Six bosons on Haldane's sphere at 2l = 20 with Gaussian repulsion

N = 6 bosons share the 21 orbitals of one Landau level on a sphere, a finite shell with l = 10. That is the value 2l = 4 N − 4 of Laughlin's ν = 1/4 state. With n_m the number of pairs of angular momentum 2l − m (m even), and Haldane's pseudopotentials V_m as coefficients,
H = 0.355 n₀ + 0.045 n₂ + 0.006 n₄ + 0.001 n₆.
These are the rounded values for exp(−r²/2) in the n = 0 Landau level, with r the chord in magnetic lengths ℓ and radius √10. There is no neutralizing background. Bound the ground-state energy E.

Bounds are rounded outwards (lower ones down, upper ones up), and the certificate's constant down. Gaps come from the printed numbers.

The 11 numbers n_m ≥ 0 sum to 15. Spread evenly over the pair states they give 1.068, the mean energy of all 230,230 states. The occupations 100000200000002000001 of the L_z orbitals give E ≤ 0.408. An unrestricted condensate (0.1 s) gives E ≤ 0.756. The best vector in 5,444 occupation states (0.2 s) gives E ≤ 0.035. Gaps to the best upper bound are given as shares of the 1.033 gained below that mean.

Minimizing ⟨H⟩ over mean n_m, under conditions that every state obeys, bounds E from below. The rank-k density multipole has the square G_k = 6 + 2 Σ R_k(m) n_m ≥ 0, where the 6j symbol in R_k(m) = 21(−1)^m{10 10 20−m; 10 10 k} makes it a polynomial in x = (20 − m)(21 − m)/220 − 1: R₁ = x, R₂ = (660 x² + 3 x − 220)/437.
With G₁ alone, the minimum 0.005 has n₆ = 50/9 and n₈ = 85/9, where R₁ ≈ −0.045, −0.291 and G₁ = 0. Dually, with rounded multipliers, every V_m ≥ 0.0011 + 0.0041 R₁, and Σ R_k n_m ≥ −3, so E ≥ 15·0.0011 − 3·0.0041 ≥ 0.004.
With G₁ and G₂ alone, the minimum 0.020 has n₄ ≈ 1.64, n₆ ≈ 10.44 and n₂₀ ≈ 2.91, where R₂ ≈ −0.417, −0.501, 1.000 and G₁ = G₂ = 0. Dually, again with rounded multipliers, every V_m ≥ 0.0061 + 0.0151 R₁ + 0.0089 R₂, so E ≥ 15·0.0061 − 3·0.0240 ≥ 0.019.
Each row gives the bound, and the multipole that its minimum violates most, both from unrounded n_m.
conditions | E ≥ | gap | worst multipole | time
G_k, k ≤ 1 | 0.005 | 2.9% | G₂ = −6.7 | <1 ms
G_k, k ≤ 2 | 0.020 | 1.5% | G₁₁ = −3.1 | <1 ms
G_k, k ≤ 3 | 0.020 | 1.5% | G₁₁ = −3.1 | <1 ms
G_k, k ≤ 4 | 0.020 | 1.5% | G₁₁ = −3.1 | <1 ms
G_k, k ≤ 5 | 0.020 | 1.5% | G₁₁ = −3.1 | <1 ms
G_k, k ≤ 6 | 0.020 | 1.5% | G₁₁ = −3.1 | <1 ms
G_k, k ≤ 8 | 0.020 | 1.5% | G₁₁ = −2.0 | <1 ms
G_k, k ≤ 10 | 0.020 | 1.5% | G₁₁ = −2.0 | 1 ms
G_k, k ≤ 12 | 0.020 | 1.5% | all ≥ 0 | 1 ms
Onsager's choice, subtracting the potential's own multipole expansion, gives −0.663 (gap 68%).

A rounded certificate for the full linear program subtracts
0.00733 G₁ + 0.0044 G₂ + 0.00012 G₁₁
from H, leaving the constant −0.07110 and pair energies ≥ 0.00610. So E ≥ 15·0.00610 − 0.07110 ≥ 0.020. The best trial state's excess of 0.015 over that sits, by unrounded values, in n₁₀ (20%), n₈ (19%), G₂ (19%), n₁₂ (15%), n₁₄ (11%) and G₁₁ (7%), with the other 9% in smaller terms.

In all, 0.020 ≤ E ≤ 0.035.

The mean n_m for m ≤ 18 at each optimum, and the structure factor from all the unrounded n_m (uncertified):
m | x | spread evenly | linear program | best trial
0 | 0.91 | 2.66 | 0 | 0.00
2 | 0.55 | 2.40 | 0 | 0.01
4 | 0.24 | 2.14 | 1.73 | 5.05
6 | −0.05 | 1.88 | 10.29 | 3.41
8 | −0.29 | 1.62 | 0 | 1.86
10 | −0.50 | 1.36 | 0 | 1.13
12 | −0.67 | 1.10 | 0 | 1.01
14 | −0.81 | 0.84 | 0 | 0.92
16 | −0.91 | 0.58 | 0 | 0.85
18 | −0.97 | 0.32 | 1.22 | 0.62
G_k/6 for k = 1, …, 12, linear program: 0, 0, 0.08, 3.28, 0.21, 0.71, 0.16, 2.52, 0.65, 0.80, 0, 1.93.
Best trial: 0.00, 0.10, 0.59, 1.71, 1.34, 0.90, 0.65, 0.77, 0.98, 1.22, 1.41, 1.48.

Adding ⟨H⟩ ≤ 0.035 and extremizing each quantity proves that every ground state has ⟨n₀⟩ ≤ 0.05, ⟨n₂⟩ ≤ 0.47, 5.23 ≤ ⟨G₄⟩ ≤ 19.73 and G₁ ≤ 1.59. As L(L + 1) = 110 G₁, its angular momentum is L ≤ 12, out of a possible 60.